Free energy of a mixed-spin Heisenberg cluster on an open chain of 7

Quantum spins a, c, e, g of size 1/2 and b, d, f of size 3/2 have H = ΣJ S·S′ = a·b + c·d + e·f − (b·c + d·e + f·g). With ħ and Boltzmann's constant 1, bound F = −T ln Z at T = 1.

Bounds are rounded outwards (lower ones down, upper ones up), and the gaps between them come from the printed numbers.

There are 2⁴ × 4³ = 1024 states. With X = S(S + 1) = 3/4 and 15/4, the means mₙ of Hⁿ over them are m₁ = 0, m₂ = ΣJ²XX′/3 = (3×(3/4)×(15/4) + 3×(3/4)×(15/4))/3 = 45/8 and, with no triangles, m₃ = −ΣJ³XX′/6 = −(3×(3/4)×(15/4) − 3×(3/4)×(15/4))/6 = 0. Exact integer traces give the next ones as 1275/16, 0, 404475/256, 0.

Adding angular momenta, a·b ≥ −5/4, −b·c ≥ −3/4, c·d ≥ −5/4, −d·e ≥ −3/4, e·f ≥ −5/4 and −f·g ≥ −3/4, so H ≥ −6. Likewise a·b ≤ 3/4, −b·c ≤ 5/4, c·d ≤ 3/4, −d·e ≤ 5/4, e·f ≤ 3/4 and −f·g ≤ 5/4, so H ≤ 6.

Z/1024 is the mean over the spectrum of φ(x) = exp(−x), whose derivatives alternate in sign. A Gauss, Radau or Lobatto rule replaces the spectrum by a few weighted nodes with the same first K moments. It fixes none, one or both of those two ends as nodes, and the others are the roots of an orthogonal polynomial. By Hermite's remainder it overestimates Z if it has a node at −6, and otherwise underestimates it.
K = 2: Radau gives (5/37) φ(−6) + (32/37) φ(15/16) ≈ 54.52 + 0.34, so F ≥ −10.937.
   Radau gives (32/37) φ(−15/16) + (5/37) φ(6) ≈ 2.2085 + 0.0003, so F ≤ −7.723.
K = 3: Lobatto gives (5/64) φ(−6) + (27/32) φ(0) + (5/64) φ(6) ≈ 31.52 + 0.84 + 0.0002, so F ≥ −10.409.
   Gauss, from the roots of 8x² − 45, gives 0.5000 φ(−3√10/4) + 0.5000 φ(3√10/4) ≈ 5.358 + 0.047, so F ≤ −8.618.
K = 4: Radau, from the roots of 486x² − 820x − 1965, gives 0.037590 φ(−6) + 0.61566 φ(−1.337) + 0.34675 φ(3.024) ≈ 15.165 + 2.344 + 0.017, so F ≥ −9.796.
   Radau, from the roots of 486x² + 820x − 1965, gives 0.34675 φ(−3.0242) + 0.61566 φ(1.337) + 0.037590 φ(6) ≈ 7.135 + 0.162 + 9×10⁻⁵, so F ≤ −8.918.
K = 5: Lobatto, from the roots of 162x² − 655, gives 0.024749 φ(−6) + 0.47525 φ(−√1310/18) + 0.47525 φ(√1310/18) + 0.024749 φ(6) ≈ 9.984 + 3.550 + 0.064 + 6×10⁻⁵, so F ≥ −9.542.
   Gauss, from the roots of 6x³ − 85x, gives 0.19853 φ(−√510/6) + (41/68) φ(0) + 0.1985 φ(√510/6) ≈ 8.560 + 0.603 + 0.005, so F ≤ −9.147.
K = 6: Radau, from the roots of x³ − 2.17685x² − 10.4938x + 8.80145, gives 0.015468 φ(−6) + 0.31586 φ(−2.7664) + 0.5348 φ(0.7606) + 0.13384 φ(4.183) ≈ 6.240 + 5.023 + 0.250 + 0.002, so F ≥ −9.376.
   Radau, from the roots of x³ + 2.1768x² − 10.494x − 8.8014, gives 0.13384 φ(−4.1826) + 0.5348 φ(−0.7606) + 0.3159 φ(2.766) + 0.01547 φ(6) ≈ 8.771 + 1.144 + 0.020 + 4×10⁻⁵, so F ≤ −9.227.

Twenty traces took 0.4 s. Gaps are relative to −T ln 1024 − F, which is 2.36 at the last row's midpoint, and some odd K are skipped.
K | F ≥ | F ≤ | gap
6 | −9.376 | −9.227 | 6.3%
7 | −9.323 | −9.270 | 2.2%
8 | −9.299 | −9.282 | 0.72%
9 | −9.2921 | −9.2877 | 0.19%
10 | −9.28962 | −9.28862 | 0.042%
12 | −9.289050 | −9.289005 | 0.0019%
14 | −9.2890256 | −9.2890238 | 7.6×10⁻⁵%
For the lower bound at K = 6, the floor −5.62 from a certified diagonalization gives −9.348.

Lieb's coherent-state bounds put Z/1024 between those of classical spins of lengths S and S + 1. On this tree they are products of sinh(u)/u over bonds, where u is |J|/T times the two lengths. The shorter spins have u = 3/4 (×6) and the longer ones 15/4 (×6), so −17.34 ≤ F ≤ −7.48.

The susceptibility has χT = tr M²e^(−H/T)/Z, with M = ΣSᶻ. The same rules bound that trace, on the spectrum weighted by M², and it is divided by the opposite bound on Z. The mean of M² over all states is ΣX/3 = 19/4, that of M²H is (2/9)ΣJXX′ = 0, and higher powers of H give 665/32, 0, 15375/64, 0. With K = 12:
T | F ≥ | F ≤ | χT ≥ | χT ≤
4 | −28.420 | −28.419 | 4.574 | 4.575
2 | −15.198 | −15.197 | 4.140 | 4.141
1 | −9.290 | −9.289 | 3.170 | 3.172
1/2 | −6.993 | −6.984 | 2.10 | 2.18
1/4 | −6.23 | −6.09 | 0.86 | 3.13